Bounds on the spread of a π₁ hole in 2-aminopyrrole

2-Aminopyrrole, C₄H₆N₂, is the planar ring NH–C(NH₂)–CH–CH–CH, numbered 1 to 5 in that order, with N6 on C2. The ring atoms lie on a circle in the yz plane, with z pointing from its centre to N1 and numbers increasing from +z towards +y, and outside bonds are radial (120° angles within substituents). It has N1–C2 = 1.36, C2–C3 = 1.39, C3–C4 = 1.43, C4–C5 = 1.38, C5–N1 = 1.39, C2–N6 = 1.38, N–H = 1.01 and C–H = 1.09 Å. Ĥ is the Coulomb Hamiltonian of 8 π electrons (36 more are frozen) in 6 orbitals: π₁² π₂² π₃² π₄² of Hartree–Fock (RHF) in cc-pVDZ, and the 2 virtual π combinations closest to the STO-3G space. Its rounded integrals define a finite-basis problem, not the continuum one. Energies are in eV, with totals counted from E(RHF) = −263.852 Eh. The Fock levels are π₁ −15.66 (39% on N1), π₂ −12.19 (66% on N6), π₃ −9.14 (36% on C4), π₄ −6.66 (33% on C5), π₅ 8.67 (31% on C5) and π₆ 10.60 (35% on C3). Percentages are uncertified weights of orbitals on atoms and, below, of vectors in excitations i → a of the RHF determinant (only the largest are listed).

ψ is the lowest of 105 ¹A′ states (in Cs). An electron is suddenly removed from π₁. Bound the probability F(t) that the ion is left less than t above ψ, from k Lanczos steps on the normalized hole state. Their diagonal and off-diagonal elements a_k and b_k are fixed by its first 2k energy moments (ψ comes from an untimed, verified diagonalization). Bounds are rounded outwards. Widths are taken from the printed bounds; other table entries, intermediate steps and diagnostics use unrounded values.

The π₁ spin orbital has occupation 0.9939, and its hole spreads over 210 ²A″ states with mean a₁ = 15.735, against Koopmans' 15.66. The variance, b₁² = 3.665², is 18% π₁ π₃ → π₅, 17% π₃² → π₅ and 17% π₂ π₄ → π₅. By Cantelli, F(12) ≤ 3.665²/(3.665² + 3.735²) ≈ 0.491 and F(24) ≥ 8.265²/(3.665² + 8.265²) ≈ 0.835.

With a₂ = 24.712 and b₂ = 7.251, the orthonormal polynomials at t = 18 are p₁ = 2.265/3.665 = 0.6180 and p₂ = (−6.712×0.6180 − 3.665)/7.251 = −1.0775. So a line at 18 can hold at most 1/(1 + 0.6180² + 1.0775²) ≈ 0.394. It does so when the Lanczos matrix is extended to 3×3 with the diagonal element 18 − 7.251×0.6180/(−1.0775) ≈ 22.2, which gives the rounded weights 0.5738 at 13.3, 0.3933 at 18 and 0.0329 at 31.3. By the Chebyshev–Markov–Stieltjes inequalities, its weight below t, without and with that line, encloses the true one: F(18) is in [0.573, 0.968]. No gap is needed.

The chain goes on with (a, b) = (31.2, 11.9), (38.2, 13.7), …, and 32 steps take 3 ms. The table bounds F(t), and its last row the most that any cell of a fine partition of the energy axis can hold:
t | k = 1 | k = 2 | k = 4 | k = 8 | k = 16 | k = 32
12 | [0, 0.491] | [0, 0.272] | [0, 0.118] | [0, 0.082] | [0, 0.042] | [0.007, 0.008]
14 | [0, 0.817] | [0, 0.793] | [0.002, 0.775] | [0.022, 0.738] | [0.088, 0.682] | [0.320, 0.361]
15 | [0, 0.962] | [0.019, 0.932] | [0.222, 0.852] | [0.331, 0.808] | [0.438, 0.765] | [0.638, 0.732]
16 | [0.005, 1] | [0.213, 0.951] | [0.446, 0.887] | [0.525, 0.848] | [0.605, 0.803] | [0.719, 0.743]
17 | [0.106, 1] | [0.427, 0.960] | [0.566, 0.918] | [0.618, 0.888] | [0.679, 0.844] | [0.730, 0.764]
18 | [0.276, 1] | [0.573, 0.968] | [0.639, 0.945] | [0.679, 0.923] | [0.725, 0.890] | [0.744, 0.861]
20 | [0.575, 1] | [0.727, 0.981] | [0.744, 0.973] | [0.787, 0.958] | [0.828, 0.939] | [0.880, 0.910]
24 | [0.835, 1] | [0.847, 0.999] | [0.890, 0.991] | [0.911, 0.984] | [0.932, 0.973] | [0.955, 0.964]
any one line | ≤ 1 | ≤ 0.93 | ≤ 0.79 | ≤ 0.72 | ≤ 0.61 | ≤ 0.37

Diagonalization (uncertified) finds the main lines 0.32 at 13.25 (38% π₄² → π₅), 0.28 at 14.37 (27% π₁ hole), 0.12 at 14.86 (45% π₄² → π₆) and 0.076 at 17.89 (51% π₃ π₄ → π₆). The widest interval left, at t = 18, is 0.11 eV from the line at 17.89. At k = 32, the moments prove that no state of the ion holds half of the π₁ hole, so the orbital picture fails for it.

For each hole, the same bounds on F at a window's two ends bound the weight in it:
hole | occupation | a₁ | b₁ | k | heaviest Ritz line | window | weight in it
π₁ | 0.994 | 15.74 | 3.66 | 32 | 0.324 at 14.41 | 12 to 16 | [0.712, 0.735]
π₂ | 0.996 | 12.16 | 3.48 | 32 | 0.809 at 11.04 | 9 to 13 | [0.809, 0.810]
π₃ | 0.984 | 9.50 | 3.44 | 32 | 0.916 at 8.60 | 7 to 11 | [0.916, 0.917]
π₄ | 0.974 | 7.18 | 2.95 | 32 | 0.947 at 6.56 | 5 to 9 | [0.950, 0.951]